# A lower bound for every wave function made of electron pairs in fixed orbitals: 6 electrons in 6 orbitals of the penta-2,4-dieniminium ion with its C4–C5–N–H13 dihedral at 50°

The penta-2,4-dieniminium ion (C₅H₈N⁺, SMILES C=C/C=C/C=[NH2+], with its heavy atoms numbered from the left), turned about its C5–N bond so that the dihedral C4–C5–N–H13 is 50° (from 0°). Bond lengths in Å: C4–C5 1.40; C5–N 1.30; N–H14 1.01. We keep 6 electrons in 6 delocalized RHF/6-31G orbitals, named by their main parts, and freeze the other 38. Filled in the mean field: 1 = σ(C5–N) + σ(N–H14), 2 = σ(C5–N) − σ(N–H14), 3 = p(N). Empty: 4 = π*(C4–C5–N), 5 = σ*(N–H14) − σ*(C5–N), 6 = σ*(C5–N). Only h_pp and the Coulomb and exchange integrals are kept, as no others matter below.

H = Σ h_pq E_pq + ½ Σ (pq|rs) (E_pq E_rs − δ_qr E_ps), where E_pq = a†_p↑ a_q↑ + a†_p↓ a_q↓. It is defined by these rounded integrals, in units of 10 millihartree, with h_pq = h_qp and (pq|rs) = (qp|rs) = (rs|pq). Any others are zero.
h11 = −416, h22 = −365, h33 = −331, h44 = −223, h55 = −259, h66 = −265
(11|11) = 73, (11|22) = 59, (11|33) = 57, (11|44) = 44, (11|55) = 54, (11|66) = 65, (22|22) = 64, (22|33) = 53, (22|44) = 36, (22|55) = 58, (22|66) = 55, (33|33) = 59, (33|44) = 37, (33|55) = 48, (33|66) = 54, (44|44) = 49, (44|55) = 33, (44|66) = 47, (55|55) = 62, (55|66) = 48, (66|66) = 68
(12|12) = 12, (13|13) = 8, (14|14) = 2, (15|15) = 8, (16|16) = 10, (23|23) = 3, (24|24) = 2, (25|25) = 11, (26|26) = 9, (34|34) = 6, (35|35) = 3, (36|36) = 2, (45|45) = 2, (46|46) = 3, (56|56) = 6

Proved bounds are rounded outwards, the gaps between them come from the printed numbers, and a number after “at most” is rounded up. Means, estimates and other approximate numbers below are rounded one at a time, so a list of them can miss its exact total in the last digit, and one that shows as zero may just be small.

Let E be the lowest energy of 6 electrons among states in which each of these orbitals is either empty or doubly occupied (seniority zero). They include perfect pairing, the antisymmetrized geminal power and pair coupled cluster in these orbitals, so a lower bound on E limits the expectation value of H in any of those wave functions.

## Pairs as hard-core bosons

Let b_p = a_p↓ a_p↑ and N_p = b_p†b_p, which is 0 or 1. The b of different orbitals commute, and b_p b_p† = 1 − N_p. On these states
H = Σ_p (2 h_pp + (pp|pp)) N_p + Σ_{p<q} (4 (pp|qq) − 2 K_pq) N_p N_q + Σ_{p<q} K_pq (b_p†b_q + b_q†b_p),
with K_pq = (pq|pq). Count departures from the mean-field state Φ by x_i = 1 − N_i for its filled orbitals and x_a = N_a for its empty ones. Then the first two sums are
D = −1398 + 335 x1 + 248 x2 + 185 x3 + 51 x4 + 140 x5 + 192 x6 + 212 x1x2 + 212 x1x3 − 172 x1x4 − 200 x1x5 − 240 x1x6 + 206 x2x3 − 140 x2x4 − 210 x2x5 − 202 x2x6 − 136 x3x4 − 186 x3x5 − 212 x3x6 + 128 x4x5 + 182 x4x6 + 180 x5x6

## A trial state

Moving a pair from i to a raises D by some Δ. If that were the only excitation, it would have the amplitude −t, with t = K/(Δ/2 + √(Δ²/4 + K²)), and would lower the energy by K t. These are the main ones.

| i → a | K | Δ | t | K t |
| --- | --- | --- | --- | --- |
| 1 → 4 | 2 | 214 | 0.009 | 0.02 |
| 1 → 5 | 8 | 275 | 0.029 | 0.23 |
| 1 → 6 | 10 | 287 | 0.035 | 0.35 |
| 2 → 4 | 2 | 159 | 0.013 | 0.03 |
| 2 → 5 | 11 | 178 | 0.062 | 0.68 |
| 2 → 6 | 9 | 238 | 0.038 | 0.34 |
| 3 → 4 | 6 | 100 | 0.060 | 0.36 |
| 3 → 5 | 3 | 139 | 0.0216 | 0.06 |
| 3 → 6 | 2 | 165 | 0.012 | 0.02 |

Tuning the amplitudes numerically for the lowest energy gives
ψ = exp(−0.01 b4†b1 − 0.03 b5†b1 − 0.03 b6†b1 − 0.01 b4†b2 − 0.06 b5†b2 − 0.03 b6†b2 − 0.06 b4†b3 − 0.02 b5†b3 − 0.01 b6†b3) Φ.
Summing exactly over its 20 configurations gives ⟨x⟩ ≈ (0.002, 0.005, 0.004, 0.004, 0.005, 0.002). D has the mean −1396.17 and the hops −3.73, both rounded up, so E ≤ −1399.90.

## A nearly linear bound on D

The squares will need a positive multiple of each x, so first get rid of most of D's products. They are large, but they are nearly those of the square of the total charge. With y_i = −x_i and y_a = x_a, the sum Σ y is zero, so we may subtract (Σ λ_p y_p)(Σ y). That takes λ_p + λ_q from the coefficient of each y_p y_q, and λ_p from that of x_p, as x² = x. If every y_p y_q had the same coefficient, taking each λ to be half of it would remove them all. In general we tune the λ numerically for the best final bound, together with the bounds on the products that remain. That tuning allows the square of any combination of the b, or of the b†, and not only the simpler squares in the next section. Tuning the λ, with general squares and nothing rounded, reaches a lower bound of about −1400.05 (computed, not proved). With
λ = (118, 94, 104, 46, 82, 108),
D = −1398 + 217 x1 + 154 x2 + 81 x3 + 5 x4 + 58 x5 + 84 x6 − 10 x1x3 − 8 x1x4 − 14 x1x6 + 8 x2x3 − 34 x2x5 + 14 x3x4 + 28 x4x6 − 10 x5x6
Keep each positive product k_ia x_i x_a whose filled and empty orbitals are joined by a hop, and drop the other positive products. Bound each negative one by its own x, using x_p (1 − x_q) ≥ 0:
−10 x1x3 ≥ −10 x1, −8 x1x4 ≥ −8 x1, −14 x1x6 ≥ −14 x1, −34 x2x5 ≥ −8 x2 − 26 x5, −10 x5x6 ≥ −10 x6
That leaves
D ≥ −1398 + 185 x1 + 146 x2 + 81 x3 + 5 x4 + 32 x5 + 74 x6 + 14 x3x4

## Squares that vanish to first order

To first order in its amplitudes, a state like ψ is annihilated by B_i = b_i† + Σ_a t_ia b_a† and by B_a = b_a + Σ_i t_ia b_i. Subtract Σ z_p B_p†B_p from H. Subtract the square of b_i†b_a + t_ia too, with the weight k_ia, which uses up a kept product and costs k_ia t_ia². That removes the hop between i and a exactly if t_ia = K_ia/(z_i + z_a + k_ia). The squares of the B also contain z_p x_p + r_p (1 − x_p), where r_p = Σ_q z_q t_pq², which we round up, and the r are what lowers the bound. A hop c between two filled or two empty orbitals becomes a square when |c| (x_p + x_q) is added, so that is taken from the x too. The z should be as large as all this allows. Subtracting μ Σ y trades the filled orbitals' coefficients against the empty ones'. The numerically tuned value μ = −35 leaves room for
z = (130.8, 97, 35.6, 35.6, 60.5, 101.1)
B1 = b1† + (2/166.4) b4† + (8/191.3) b5† + (10/231.9) b6†
B2 = b2† + (2/132.6) b4† + (11/157.5) b5† + (9/198.1) b6†
B3 = b3† + (6/85.2) b4† + (3/96.1) b5† + (2/136.7) b6†
B4 = b4 + (2/166.4) b1 + (2/132.6) b2 + (6/85.2) b3
B5 = b5 + (8/191.3) b1 + (11/157.5) b2 + (3/96.1) b3
B6 = b6 + (10/231.9) b1 + (9/198.1) b2 + (2/136.7) b3

The squares' cross terms also change the hops between two filled or two empty orbitals, to c = K_pq − Σ_s z_s t_ps t_qs. The table below adds up their unrounded sizes for each orbital, and rounds up. The c are about
11.62 for 1–2, 7.83 for 1–3, 2.76 for 2–3, 1.75 for 4–5, 2.83 for 4–6, 5.44 for 5–6

| orbital | coefficient of x, with μ | z | r | sizes of its leftover hops | what is left |
| --- | --- | --- | --- | --- | --- |
| 1 | 150 | 130.8 | 0.299 | 19.45 | 0.049 |
| 2 | 111 | 97 | 0.512 | 14.39 | 0.122 |
| 3 | 46 | 35.6 | 0.258 | 10.6 | 0.058 |
| 4 | 40 | 35.6 | 0.218 | 4.59 | 0.028 |
| 5 | 67 | 60.5 | 0.737 | 7.2 | 0.037 |
| 6 | 109 | 101.1 | 0.452 | 8.27 | 0.082 |

No leftover is negative. The terms k t² add up to at most 0.07. Hence E ≥ −1398 − 0.299 − 0.512 − 0.258 − 0.218 − 0.737 − 0.452 − 0.07 = −1400.546.

The lower bound is at most 0.65 below the upper bound. Evaluating each nonnegative part in ψ shows where that slack lies.

| part | slack |
| --- | --- |
| the squares for the filled orbitals | 0.09 |
| the squares for the empty orbitals | 0.07 |
| the squares for the leftover hops | 0.36 |
| the squares of the b_i†b_a + t | 0.00 |
| the products that were dropped or bounded | 0.11 |
| the leftover terms in x, and rounding | 0.00 |
| rounding of the total and of the rows above | 0.02 |

## Putting the other hops to work

A hop K between two filled or two empty orbitals was paid for by the plain square of b_p + b_q or its adjoint, which doesn't vanish on ψ. Use the square of B_p + B_q instead. It pays for part of the main hops as well, and should win back up to about K Σ_s (t_ps + t_qs)².

| hop | K | estimated gain |
| --- | --- | --- |
| 1–2 | 12 | 0.25 |
| 1–3 | 8 | 0.12 |
| 2–3 | 3 | 0.06 |
| 4–5 | 2 | 0.04 |
| 4–6 | 3 | 0.04 |
| 5–6 | 6 | 0.14 |

Do this for 1–2, 1–3, 2–3, 4–5, 4–6 and 5–6. So subtract Σ Z_pq B_p†B_q, where the matrix Z has z on its diagonal and these K off it, and is positive definite. The amplitudes must now solve Σ_j Z_ij t_ja + Σ_b t_ib Z_ba + k_ia t_ia = K_ia, and r_p = Σ t_pq Z_qs t_sp. With μ = −38, take
z = (146.7, 107.9, 42.8, 42.8, 69.9, 111.7)
B1 = b1† + 0.0065 b4† + 0.0319 b5† + 0.0359 b6†
B2 = b2† + 0.0101 b4† + 0.058 b5† + 0.0372 b6†
B3 = b3† + 0.0587 b4† + 0.0213 b5† + 0.0084 b6†
B4 = b4 + 0.0065 b1 + 0.0101 b2 + 0.0587 b3
B5 = b5 + 0.0319 b1 + 0.058 b2 + 0.0213 b3
B6 = b6 + 0.0359 b1 + 0.0372 b2 + 0.0084 b3

The squares' cross terms also change the hops between two filled or two empty orbitals, to c = K_pq − Z_pq − Σ t_ps Z_su t_uq. The table below adds up their unrounded sizes for each orbital, and rounds up. The c are about
−0.30 for 1–2, −0.11 for 1–3, −0.17 for 2–3, −0.18 for 4–5, −0.13 for 4–6, −0.46 for 5–6

| orbital | coefficient of x, with μ | z | r | sizes of its leftover hops | what is left |
| --- | --- | --- | --- | --- | --- |
| 1 | 147 | 146.7 | 0.233 | 0.42 | 0.113 |
| 2 | 108 | 107.9 | 0.425 | 0.48 | 0.045 |
| 3 | 43 | 42.8 | 0.198 | 0.29 | 0.108 |
| 4 | 43 | 42.8 | 0.176 | 0.31 | 0.066 |
| 5 | 70 | 69.9 | 0.595 | 0.65 | 0.045 |
| 6 | 112 | 111.7 | 0.381 | 0.59 | 0.091 |

No leftover is negative. Rounding the amplitudes leaves hops between filled and empty orbitals whose sizes add up to at most 0.028. The terms k t² add up to at most 0.049. Hence E ≥ −1398 − 0.233 − 0.425 − 0.198 − 0.176 − 0.595 − 0.381 − 0.028 − 0.049 = −1400.085.

The lower bound is at most 0.19 below the upper bound. Evaluating each nonnegative part in ψ shows where that slack lies.

| part | slack |
| --- | --- |
| the squares for the filled orbitals | 0.02 |
| the squares for the empty orbitals | 0.01 |
| the squares for the leftover hops | 0.00 |
| the squares of the b_i†b_a + t | 0.00 |
| the products that were dropped or bounded | 0.11 |
| the leftover terms in x, and rounding | 0.03 |
| rounding of the total and of the rows above | 0.02 |

## Testing a natural-orbital functional

Piris's functional PNOF7 prescribes the means of x_p x_q and b_p†b_q directly, without a wave function. Pair the orbitals as 2–5 and 3–4, and let φ_p = √(⟨x_p⟩(1 − ⟨x_p⟩)). The two orbitals of a pair are excited together, with ⟨b_i†b_a⟩ = −φ_i. Orbitals of different pairs are excited independently, and yet have ⟨b_p†b_q⟩ = −φ_p φ_q. With ⟨x⟩ = 0.004 and 0.004 for the pairs, which is near its minimum, and 0 for any other orbital, its energy is about −1399.11. That is above the proved bound, so this test doesn't rule these means out. We paired only orbitals whose t in the first table is over 0.05, and more pairs could lower that energy.

## Result

So, rounding outwards, −1400.09 ≤ E ≤ −1399.90 is proved for this Hamiltonian. The window is 0.19 wide (about 1.9 millihartree), against the 1.9 by which the upper bound lies below the mean-field determinant. Diagonalizing in floating point gives E ≈ −1399.93, which isn't part of the proof.

# The same method for 6 electrons in 6 orbitals of the penta-2,4-dieniminium ion with its C4–C5–N–H13 dihedral at 70°

The penta-2,4-dieniminium ion (C₅H₈N⁺, SMILES C=C/C=C/C=[NH2+], with its heavy atoms numbered from the left), turned about its C5–N bond so that the dihedral C4–C5–N–H13 is 70° (from 0°). Bond lengths in Å: C4–C5 1.40; C5–N 1.30; N–H14 1.01. We keep 6 electrons in 6 delocalized RHF/6-31G orbitals, named by their main parts, and freeze the other 38. Filled in the mean field: 1 = σ(C5–N) + σ(N–H14), 2 = σ(C5–N) − σ(N–H14), 3 = p(N). Empty: 4 = π*(C4–C5), 5 = σ*(N–H14) − σ*(C5–N), 6 = σ*(N–H14) + σ*(C5–N). Only h_pp and the Coulomb and exchange integrals are kept, as no others matter below.

H = Σ h_pq E_pq + ½ Σ (pq|rs) (E_pq E_rs − δ_qr E_ps), where E_pq = a†_p↑ a_q↑ + a†_p↓ a_q↓. It is defined by these rounded integrals, in units of 10 millihartree, with h_pq = h_qp and (pq|rs) = (qp|rs) = (rs|pq). Any others are zero.
h11 = −415, h22 = −364, h33 = −335, h44 = −213, h55 = −259, h66 = −264
(11|11) = 73, (11|22) = 58, (11|33) = 57, (11|44) = 42, (11|55) = 54, (11|66) = 65, (22|22) = 63, (22|33) = 53, (22|44) = 35, (22|55) = 58, (22|66) = 55, (33|33) = 62, (33|44) = 33, (33|55) = 49, (33|66) = 54, (44|44) = 48, (44|55) = 32, (44|66) = 45, (55|55) = 61, (55|66) = 49, (66|66) = 68
(12|12) = 12, (13|13) = 8, (14|14) = 2, (15|15) = 8, (16|16) = 10, (23|23) = 3, (24|24) = 2, (25|25) = 10, (26|26) = 9, (34|34) = 2, (35|35) = 3, (36|36) = 2, (45|45) = 3, (46|46) = 3, (56|56) = 6

Let E be the lowest energy of 6 electrons among states in which each of these orbitals is either empty or doubly occupied (seniority zero).

## Pairs as hard-core bosons

On these states
H = Σ_p (2 h_pp + (pp|pp)) N_p + Σ_{p<q} (4 (pp|qq) − 2 K_pq) N_p N_q + Σ_{p<q} K_pq (b_p†b_q + b_q†b_p),
with K_pq = (pq|pq). Count departures from the mean-field state Φ by x_i = 1 − N_i for its filled orbitals and x_a = N_a for its empty ones. Then the first two sums are
D = −1404 + 337 x1 + 251 x2 + 190 x3 + 50 x4 + 145 x5 + 194 x6 + 208 x1x2 + 212 x1x3 − 164 x1x4 − 200 x1x5 − 240 x1x6 + 206 x2x3 − 136 x2x4 − 212 x2x5 − 202 x2x6 − 128 x3x4 − 190 x3x5 − 212 x3x6 + 122 x4x5 + 174 x4x6 + 184 x5x6

## A trial state

| i → a | K | Δ | t | K t |
| --- | --- | --- | --- | --- |
| 1 → 4 | 2 | 223 | 0.009 | 0.02 |
| 1 → 5 | 8 | 282 | 0.0283 | 0.23 |
| 1 → 6 | 10 | 291 | 0.034 | 0.34 |
| 2 → 4 | 2 | 165 | 0.012 | 0.02 |
| 2 → 5 | 10 | 184 | 0.054 | 0.54 |
| 2 → 6 | 9 | 243 | 0.037 | 0.33 |
| 3 → 4 | 2 | 112 | 0.018 | 0.04 |
| 3 → 5 | 3 | 145 | 0.021 | 0.06 |
| 3 → 6 | 2 | 172 | 0.012 | 0.02 |

Tuning the amplitudes numerically for the lowest energy gives
ψ = exp(−0.01 b4†b1 − 0.02 b5†b1 − 0.03 b6†b1 − 0.01 b4†b2 − 0.05 b5†b2 − 0.03 b6†b2 − 0.02 b4†b3 − 0.02 b5†b3 − 0.01 b6†b3) Φ.
Summing exactly over its 20 configurations gives ⟨x⟩ ≈ (0.001, 0.003, 0.001, 0.001, 0.003, 0.002). D has the mean −1402.79 and the hops −2.66, both rounded up, so E ≤ −1405.45.

## A nearly linear bound on D

With y_i = −x_i and y_a = x_a, the sum Σ y is zero, so we may subtract (Σ λ_p y_p)(Σ y). Tuning the λ, with general squares and nothing rounded, reaches a lower bound of about −1405.56 (computed, not proved). With
λ = (111, 97, 107, 39, 83, 105),
D = −1404 + 226 x1 + 154 x2 + 83 x3 + 11 x4 + 62 x5 + 89 x6 − 6 x1x3 − 14 x1x4 − 6 x1x5 − 24 x1x6 + 2 x2x3 − 32 x2x5 + 18 x3x4 + 30 x4x6 − 4 x5x6
Keep each positive product k_ia x_i x_a whose filled and empty orbitals are joined by a hop, and drop the other positive products. Bound each negative one by its own x, using x_p (1 − x_q) ≥ 0:
−6 x1x3 ≥ −6 x3, −14 x1x4 ≥ −14 x4, −6 x1x5 ≥ −6 x1, −24 x1x6 ≥ −24 x1, −32 x2x5 ≥ −7 x2 − 25 x5, −4 x5x6 ≥ −4 x6
That leaves
D ≥ −1404 + 196 x1 + 147 x2 + 77 x3 − 3 x4 + 37 x5 + 85 x6 + 18 x3x4

## Squares that vanish to first order

Subtract Σ z_p B_p†B_p from H. Subtract the square of b_i†b_a + t_ia too, with the weight k_ia, which uses up a kept product and costs k_ia t_ia². That removes the hop between i and a exactly if t_ia = K_ia/(z_i + z_a + k_ia). The numerically tuned value μ = −38 leaves room for
z = (138.7, 95, 28.4, 29.3, 67.2, 114.9)
B1 = b1† + (2/168) b4† + (8/205.9) b5† + (10/253.6) b6†
B2 = b2† + (2/124.3) b4† + (10/162.2) b5† + (9/209.9) b6†
B3 = b3† + (2/75.7) b4† + (3/95.6) b5† + (2/143.3) b6†
B4 = b4 + (2/168) b1 + (2/124.3) b2 + (2/75.7) b3
B5 = b5 + (8/205.9) b1 + (10/162.2) b2 + (3/95.6) b3
B6 = b6 + (10/253.6) b1 + (9/209.9) b2 + (2/143.3) b3

The squares' cross terms also change the hops between two filled or two empty orbitals, to c = K_pq − Σ_s z_s t_ps t_qs. The table below adds up their unrounded sizes for each orbital, and rounds up. The c are about
11.64 for 1–2, 7.85 for 1–3, 2.79 for 2–3, 2.82 for 4–5, 2.86 for 4–6, 5.52 for 5–6

| orbital | coefficient of x, with μ | z | r | sizes of its leftover hops | what is left |
| --- | --- | --- | --- | --- | --- |
| 1 | 158 | 138.7 | 0.285 | 19.49 | 0.095 |
| 2 | 109 | 95 | 0.475 | 14.43 | 0.045 |
| 3 | 39 | 28.4 | 0.11 | 10.64 | 0.07 |
| 4 | 35 | 29.3 | 0.065 | 5.68 | 0.085 |
| 5 | 75 | 67.2 | 0.599 | 8.35 | 0.049 |
| 6 | 123 | 114.9 | 0.396 | 8.39 | 0.106 |

No leftover is negative. The terms k t² add up to at most 0.013. Hence E ≥ −1404 − 0.285 − 0.475 − 0.11 − 0.065 − 0.599 − 0.396 − 0.013 = −1405.943.

The lower bound is at most 0.50 below the upper bound.

| part | slack |
| --- | --- |
| the squares for the filled orbitals | 0.10 |
| the squares for the empty orbitals | 0.08 |
| the squares for the leftover hops | 0.24 |
| the squares of the b_i†b_a + t | 0.00 |
| the products that were dropped or bounded | 0.06 |
| the leftover terms in x, and rounding | 0.01 |
| rounding of the total and of the rows above | 0.01 |

## Putting the other hops to work

A hop K between two filled or two empty orbitals was paid for by the plain square of b_p + b_q or its adjoint, which doesn't vanish on ψ. Use the square of B_p + B_q instead.

| hop | K | estimated gain |
| --- | --- | --- |
| 1–2 | 12 | 0.21 |
| 1–3 | 8 | 0.07 |
| 2–3 | 3 | 0.04 |
| 4–5 | 3 | 0.04 |
| 4–6 | 3 | 0.02 |
| 5–6 | 6 | 0.11 |

Do this for 1–2, 1–3, 2–3, 4–5, 4–6 and 5–6. So subtract Σ Z_pq B_p†B_q, where the matrix Z has z on its diagonal and these K off it, and is positive definite. The amplitudes must now solve Σ_j Z_ij t_ja + Σ_b t_ib Z_ba + k_ia t_ia = K_ia, and r_p = Σ t_pq Z_qs t_sp. With μ = −40, take
z = (155.8, 106.9, 36.7, 36.7, 76.9, 124.8)
B1 = b1† + 0.0079 b4† + 0.0301 b5† + 0.0331 b6†
B2 = b2† + 0.0111 b4† + 0.0507 b5† + 0.0356 b6†
B3 = b3† + 0.0198 b4† + 0.022 b5† + 0.0089 b6†
B4 = b4 + 0.0079 b1 + 0.0111 b2 + 0.0198 b3
B5 = b5 + 0.0301 b1 + 0.0507 b2 + 0.022 b3
B6 = b6 + 0.0331 b1 + 0.0356 b2 + 0.0089 b3

The squares' cross terms also change the hops between two filled or two empty orbitals, to c = K_pq − Z_pq − Σ t_ps Z_su t_uq. The table below adds up their unrounded sizes for each orbital, and rounds up. The c are about
−0.29 for 1–2, −0.10 for 1–3, −0.15 for 2–3, −0.13 for 4–5, −0.11 for 4–6, −0.40 for 5–6

| orbital | coefficient of x, with μ | z | r | sizes of its leftover hops | what is left |
| --- | --- | --- | --- | --- | --- |
| 1 | 156 | 155.8 | 0.224 | 0.4 | 0.024 |
| 2 | 107 | 106.9 | 0.388 | 0.44 | 0.048 |
| 3 | 37 | 36.7 | 0.068 | 0.26 | 0.108 |
| 4 | 37 | 36.7 | 0.044 | 0.24 | 0.104 |
| 5 | 77 | 76.9 | 0.488 | 0.54 | 0.048 |
| 6 | 125 | 124.8 | 0.344 | 0.51 | 0.034 |

No leftover is negative. Rounding the amplitudes leaves hops between filled and empty orbitals whose sizes add up to at most 0.053. The terms k t² add up to at most 0.008. Hence E ≥ −1404 − 0.224 − 0.388 − 0.068 − 0.044 − 0.488 − 0.344 − 0.053 − 0.008 = −1405.617.

The lower bound is at most 0.17 below the upper bound.

| part | slack |
| --- | --- |
| the squares for the filled orbitals | 0.02 |
| the squares for the empty orbitals | 0.02 |
| the squares for the leftover hops | 0.00 |
| the squares of the b_i†b_a + t | 0.00 |
| the products that were dropped or bounded | 0.06 |
| the leftover terms in x, and rounding | 0.06 |
| rounding of the total and of the rows above | 0.01 |

## Result

So, rounding outwards, −1405.62 ≤ E ≤ −1405.45 is proved for this Hamiltonian. The window is 0.17 wide (about 1.7 millihartree), against the 1.45 by which the upper bound lies below the mean-field determinant. Diagonalizing in floating point gives E ≈ −1405.47, which isn't part of the proof.

# The same method for 6 electrons in 6 orbitals of the penta-2,4-dieniminium ion with its C4–C5–N–H13 dihedral at 88°

The penta-2,4-dieniminium ion (C₅H₈N⁺, SMILES C=C/C=C/C=[NH2+], with its heavy atoms numbered from the left), turned about its C5–N bond so that the dihedral C4–C5–N–H13 is 88° (from 0°). Bond lengths in Å: C4–C5 1.40; C5–N 1.30; N–H14 1.01. We keep 6 electrons in 6 delocalized RHF/6-31G orbitals, named by their main parts, and freeze the other 38. Filled in the mean field: 1 = σ(C5–N) + σ(N–H14), 2 = σ(C5–N) − σ(N–H14), 3 = p(N). Empty: 4 = π*(C4–C5), 5 = σ*(N–H14) − σ*(C5–N), 6 = σ*(N–H14) + σ*(C5–N). Only h_pp and the Coulomb and exchange integrals are kept, as no others matter below.

H = Σ h_pq E_pq + ½ Σ (pq|rs) (E_pq E_rs − δ_qr E_ps), where E_pq = a†_p↑ a_q↑ + a†_p↓ a_q↓. It is defined by these rounded integrals, in units of 10 millihartree, with h_pq = h_qp and (pq|rs) = (qp|rs) = (rs|pq). Any others are zero.
h11 = −414, h22 = −363, h33 = −337, h44 = −207, h55 = −259, h66 = −264
(11|11) = 73, (11|22) = 58, (11|33) = 58, (11|44) = 41, (11|55) = 55, (11|66) = 65, (22|22) = 63, (22|33) = 54, (22|44) = 34, (22|55) = 58, (22|66) = 56, (33|33) = 64, (33|44) = 31, (33|55) = 50, (33|66) = 55, (44|44) = 48, (44|55) = 31, (44|66) = 43, (55|55) = 61, (55|66) = 49, (66|66) = 68
(12|12) = 12, (13|13) = 8, (14|14) = 2, (15|15) = 8, (16|16) = 9, (23|23) = 3, (24|24) = 3, (25|25) = 10, (26|26) = 9, (35|35) = 3, (36|36) = 2, (45|45) = 3, (46|46) = 3, (56|56) = 6

Let E be the lowest energy of 6 electrons among states in which each of these orbitals is either empty or doubly occupied (seniority zero).

## Pairs as hard-core bosons

On these states
H = Σ_p (2 h_pp + (pp|pp)) N_p + Σ_{p<q} (4 (pp|qq) − 2 K_pq) N_p N_q + Σ_{p<q} K_pq (b_p†b_q + b_q†b_p),
with K_pq = (pq|pq). Count departures from the mean-field state Φ by x_i = 1 − N_i for its filled orbitals and x_a = N_a for its empty ones. Then the first two sums are
D = −1394 + 331 x1 + 245 x2 + 184 x3 + 48 x4 + 153 x5 + 204 x6 + 208 x1x2 + 216 x1x3 − 160 x1x4 − 204 x1x5 − 242 x1x6 + 210 x2x3 − 130 x2x4 − 212 x2x5 − 206 x2x6 − 124 x3x4 − 194 x3x5 − 216 x3x6 + 118 x4x5 + 166 x4x6 + 184 x5x6

## A trial state

| i → a | K | Δ | t | K t |
| --- | --- | --- | --- | --- |
| 1 → 4 | 2 | 219 | 0.009 | 0.02 |
| 1 → 5 | 8 | 280 | 0.029 | 0.23 |
| 1 → 6 | 9 | 293 | 0.031 | 0.28 |
| 2 → 4 | 3 | 163 | 0.0184 | 0.06 |
| 2 → 5 | 10 | 186 | 0.054 | 0.54 |
| 2 → 6 | 9 | 243 | 0.037 | 0.33 |
| 3 → 5 | 3 | 143 | 0.021 | 0.06 |
| 3 → 6 | 2 | 172 | 0.012 | 0.02 |

Tuning the amplitudes numerically for the lowest energy gives
ψ = exp(−0.01 b4†b1 − 0.03 b5†b1 − 0.03 b6†b1 − 0.02 b4†b2 − 0.05 b5†b2 − 0.03 b6†b2 − 0.02 b5†b3 − 0.01 b6†b3) Φ.
Summing exactly over its 19 configurations gives ⟨x⟩ ≈ (0.002, 0.004, 0.000, 0.000, 0.004, 0.002). D has the mean −1392.64 and the hops −2.74, both rounded up, so E ≤ −1395.38.

## A nearly linear bound on D

With y_i = −x_i and y_a = x_a, the sum Σ y is zero, so we may subtract (Σ λ_p y_p)(Σ y). Tuning the λ, with general squares and nothing rounded, reaches a lower bound of about −1395.49 (computed, not proved). With
λ = (111, 101, 105, 29, 89, 105),
D = −1394 + 220 x1 + 144 x2 + 79 x3 + 19 x4 + 64 x5 + 99 x6 − 4 x1x2 − 20 x1x4 − 4 x1x5 − 26 x1x6 + 4 x2x3 − 22 x2x5 + 10 x3x4 − 6 x3x6 + 32 x4x6 − 10 x5x6
Drop the positive products. Bound each negative one by its own x, using x_p (1 − x_q) ≥ 0:
−4 x1x2 ≥ −4 x1, −20 x1x4 ≥ −20 x4, −4 x1x5 ≥ −4 x1, −26 x1x6 ≥ −26 x1, −22 x2x5 ≥ −22 x5, −6 x3x6 ≥ −6 x3, −10 x5x6 ≥ −10 x6
That leaves
D ≥ −1394 + 186 x1 + 144 x2 + 73 x3 − x4 + 42 x5 + 89 x6

## Squares that vanish to first order

Subtract Σ z_p B_p†B_p from H. That removes the hop between i and a exactly if t_ia = K_ia/(z_i + z_a). The numerically tuned value μ = −34 leaves room for
z = (132.7, 95.9, 28.3, 27.4, 68.2, 114.9)
B1 = b1† + (2/160.1) b4† + (8/200.9) b5† + (9/247.6) b6†
B2 = b2† + (3/123.3) b4† + (10/164.1) b5† + (9/210.8) b6†
B3 = b3† + (3/96.5) b5† + (2/143.2) b6†
B4 = b4 + (2/160.1) b1 + (3/123.3) b2
B5 = b5 + (8/200.9) b1 + (10/164.1) b2 + (3/96.5) b3
B6 = b6 + (9/247.6) b1 + (9/210.8) b2 + (2/143.2) b3

The squares' cross terms also change the hops between two filled or two empty orbitals, to c = K_pq − Σ_s z_s t_ps t_qs. The table below adds up their unrounded sizes for each orbital, and rounds up. The c are about
11.65 for 1–2, 7.86 for 1–3, 2.80 for 2–3, 2.79 for 4–5, 2.84 for 4–6, 5.55 for 5–6

| orbital | coefficient of x, with μ | z | r | sizes of its leftover hops | what is left |
| --- | --- | --- | --- | --- | --- |
| 1 | 152 | 132.7 | 0.265 | 19.51 | 0.055 |
| 2 | 110 | 95.9 | 0.479 | 14.46 | 0.119 |
| 3 | 39 | 28.3 | 0.089 | 10.66 | 0.129 |
| 4 | 33 | 27.4 | 0.078 | 5.64 | 0.038 |
| 5 | 76 | 68.2 | 0.594 | 8.34 | 0.054 |
| 6 | 123 | 114.9 | 0.356 | 8.39 | 0.066 |

No leftover is negative. Hence E ≥ −1394 − 0.265 − 0.479 − 0.089 − 0.078 − 0.594 − 0.356 = −1395.861.

The lower bound is at most 0.49 below the upper bound.

| part | slack |
| --- | --- |
| the squares for the filled orbitals | 0.05 |
| the squares for the empty orbitals | 0.05 |
| the squares for the leftover hops | 0.27 |
| the products that were dropped or bounded | 0.10 |
| the leftover terms in x, and rounding | 0.00 |
| rounding of the total and of the rows above | 0.02 |

## Putting the other hops to work

A hop K between two filled or two empty orbitals was paid for by the plain square of b_p + b_q or its adjoint, which doesn't vanish on ψ. Use the square of B_p + B_q instead.

| hop | K | estimated gain |
| --- | --- | --- |
| 1–2 | 12 | 0.21 |
| 1–3 | 8 | 0.06 |
| 2–3 | 3 | 0.04 |
| 4–5 | 3 | 0.03 |
| 4–6 | 3 | 0.02 |
| 5–6 | 6 | 0.11 |

Do this for 1–2, 1–3, 2–3, 4–5, 4–6 and 5–6. So subtract Σ Z_pq B_p†B_q, where the matrix Z has z on its diagonal and these K off it, and is positive definite. The amplitudes must now solve Σ_j Z_ij t_ja + Σ_b t_ib Z_ba = K_ia, and r_p = Σ t_pq Z_qs t_sp. With μ = −37, take
z = (148.7, 106.9, 35.7, 35.7, 78.9, 125.7)
B1 = b1† + 0.0088 b4† + 0.0308 b5† + 0.0302 b6†
B2 = b2† + 0.0186 b4† + 0.05 b5† + 0.0355 b6†
B3 = b3† − 0.0031 b4† + 0.0223 b5† + 0.0095 b6†
B4 = b4 + 0.0088 b1 + 0.0186 b2 − 0.0031 b3
B5 = b5 + 0.0308 b1 + 0.05 b2 + 0.0223 b3
B6 = b6 + 0.0302 b1 + 0.0355 b2 + 0.0095 b3

The squares' cross terms also change the hops between two filled or two empty orbitals, to c = K_pq − Z_pq − Σ t_ps Z_su t_uq. The table below adds up their unrounded sizes for each orbital, and rounds up. The c are about
−0.28 for 1–2, −0.10 for 1–3, −0.14 for 2–3, −0.15 for 4–5, −0.12 for 4–6, −0.38 for 5–6

| orbital | coefficient of x, with μ | z | r | sizes of its leftover hops | what is left |
| --- | --- | --- | --- | --- | --- |
| 1 | 149 | 148.7 | 0.207 | 0.38 | 0.127 |
| 2 | 107 | 106.9 | 0.399 | 0.43 | 0.069 |
| 3 | 36 | 35.7 | 0.053 | 0.24 | 0.113 |
| 4 | 36 | 35.7 | 0.052 | 0.28 | 0.072 |
| 5 | 79 | 78.9 | 0.481 | 0.53 | 0.051 |
| 6 | 126 | 125.7 | 0.306 | 0.5 | 0.106 |

No leftover is negative. Rounding the amplitudes leaves hops between filled and empty orbitals whose sizes add up to at most 0.029. Hence E ≥ −1394 − 0.207 − 0.399 − 0.053 − 0.052 − 0.481 − 0.306 − 0.029 = −1395.527.

The lower bound is at most 0.15 below the upper bound.

| part | slack |
| --- | --- |
| the squares for the filled orbitals | 0.01 |
| the squares for the empty orbitals | 0.01 |
| the squares for the leftover hops | 0.00 |
| the products that were dropped or bounded | 0.10 |
| the leftover terms in x, and rounding | 0.03 |

## Result

So, rounding outwards, −1395.53 ≤ E ≤ −1395.38 is proved for this Hamiltonian. The window is 0.15 wide (about 1.5 millihartree), against the 1.38 by which the upper bound lies below the mean-field determinant. Diagonalizing in floating point gives E ≈ −1395.40, which isn't part of the proof.